Ground-state phase diagram of the hard-core lattice gas on the triangular lattice

The infinite triangular lattice consists of the integer points (x, y), with metric R² = x² + xy + y². Each site has an occupation n = 0 or 1, and H = Σ V nᵢnⱼ − Σ μ nᵢ, counting each pair once, with couplings labelled by symmetry class. No two particles may form a pair of class 1.

class | R² | example | pairs per site
1 | 1 | (0,0) to (1,0) | 3
3 | 4 | (0,0) to (2,0) | 3
4 | 7 | (0,0) to (2,1) | 6

Bound the ground-state energy per site, E₀, for all real V₃, V₄ and μ.

With spatial averages θ = ⟨n⟩ and P = ⟨nᵢnⱼ⟩, the energy per site is E = −μθ + 3V₃P₃ + 6V₄P₄. An inequality that holds in every state of a small cluster can be averaged over all the cluster's symmetry images. That makes it a linear constraint on these moments in any configuration, periodic or not. Below, a, b, c, … are the values on a cluster's sites, in order, and brackets give the classes of their pairs.

On the 5-site cluster a (0,−1), b (1,0), c (2,0), d (0,1), e (1,1) [bc, bd, be, ce, de excluded; ab, cd in a further class 2, with R² = 3; ad in 3; ac, ae in 4], the integer N = b+c+d+e−a has ⟨N⟩ = 3θ and ⟨N²⟩ = 5θ − 2P₃ − 4P₄, so N(N−1) ≥ 0 gives L₁ = θ − P₃ − 2P₄ ≥ 0.
On the 6-site cluster a (2,−2), b (0,0), c (1,0), d (2,0), e (0,1), f (1,1) [bc, be, cd, ce, cf, df, ef excluded; ac, bf, de in 2; ab, ad, bd in 3; ae, af in 4], N = b+2c+d+e+f−a has ⟨N⟩ = 5θ and ⟨N²⟩ = 9θ − 2P₃ − 4P₄, so (N−1)(N−2) ≥ 0 gives L₂ = 1 − 3θ − P₃ − 2P₄ ≥ 0.
On a (0,0), b (1,0), c (2,0), d (0,1), e (1,1), f (2,1), g (0,2), k (1,2), add these lines, whose means follow the arrows:
  2a − (b + c + d + e + g) → −3θ
  ac + ag + cg → 3P₃
  −3(af + ak) → −6P₄
  bg + cd − 2ae → 0, in class 2
Over 28 allowed states the least sum is −1, so L₃ = 1 − 3θ + 3P₃ − 6P₄ ≥ 0.
On the sites of L₃, add:
  6a − (b + c + d + e + f + g + k) → −θ
  bk + cg + df → 3P₃
  −6(af + ak) → −12P₄
  bf + bg + cd + ck + dk + fg − 6ae → 0, in class 2
Over 28 allowed states the least sum is −1, so L₄ = 1 − θ + 3P₃ − 12P₄ ≥ 0.

These, with the obvious P₃ ≥ 0 and P₄ ≥ 0, enclose a polytope with 6 vertices. As E is linear, its least value at a vertex bounds E₀ from below.

vertex | k with Lₖ = 0 | θ | P₃ | P₄ | E
I | 1 | 0 | 0 | 0 | 0
II | 2, 3 | 1/3 | 0 | 0 | −μ/3
III | 1, 2 | 1/4 | 1/4 | 0 | (3V₃ − μ)/4
IV | 1, 2, 3, 4 | 1/4 | 1/12 | 1/12 | (V₃ + 2V₄ − μ)/4
V | 3, 4 | 1/5 | 0 | 1/15 | (2V₄ − μ)/5
VI | 1, 4 | 1/7 | 0 | 1/14 | (3V₄ − μ)/7

Periodic structures realize these:
I: the empty lattice.
II: particles only where x − y ≡ 0 mod 3 (3-site √3×√3 cell).
III: particles only at (0,0), with periods (2,0), (0,2) (4-site 2×2 cell).
IV: particles only where x − y ≡ 0 mod 4 (4-site cell).
V: particles only where x − y ≡ 0 mod 5 (5-site cell).
VI: particles only where 2x − y ≡ 0 mod 7 (7-site √7×√7 cell).

As all 6 are realized, the bound is always exact. A realized vertex is a ground state wherever no adjacent vertex (in brackets) is lower:
I: μ ≤ 0 (II), 3V₃ ≥ μ (III), 3V₄ ≥ μ (VI).
II: μ ≥ 0 (I), 9V₃ + μ ≥ 0 (III), 3V₃ + 6V₄ + μ ≥ 0 (IV), 3V₄ + μ ≥ 0 (V).
III: μ ≥ 3V₃ (I), 9V₃ + μ ≤ 0 (II), V₄ ≥ V₃ (IV).
IV: 3V₃ + 6V₄ + μ ≤ 0 (II), V₃ ≥ V₄ (III), μ ≥ 5V₃ + 2V₄ (V), 3μ ≥ 7V₃ + 2V₄ (VI).
V: 3V₄ + μ ≤ 0 (II), 5V₃ + 2V₄ ≥ μ (IV), V₄ + 2μ ≥ 0 (VI).
VI: μ ≥ 3V₄ (I), 7V₃ + 2V₄ ≥ 3μ (IV), V₄ + 2μ ≤ 0 (V).

The last table starts from the box in which each moment has its own range, and admits the Lₖ by cluster size. It counts the region's vertices and those that a structure realizes. The searches whose results were kept took 0.1 s, with candidate clusters and inequalities already listed.

inequalities | vertices | realized | relative volume
none | 8 | 1 | 653
up to 5 sites | 4 | 1 | 54.4
up to 6 sites | 4 | 3 | 1.13
up to 8 sites | 6 | 6 | 1.00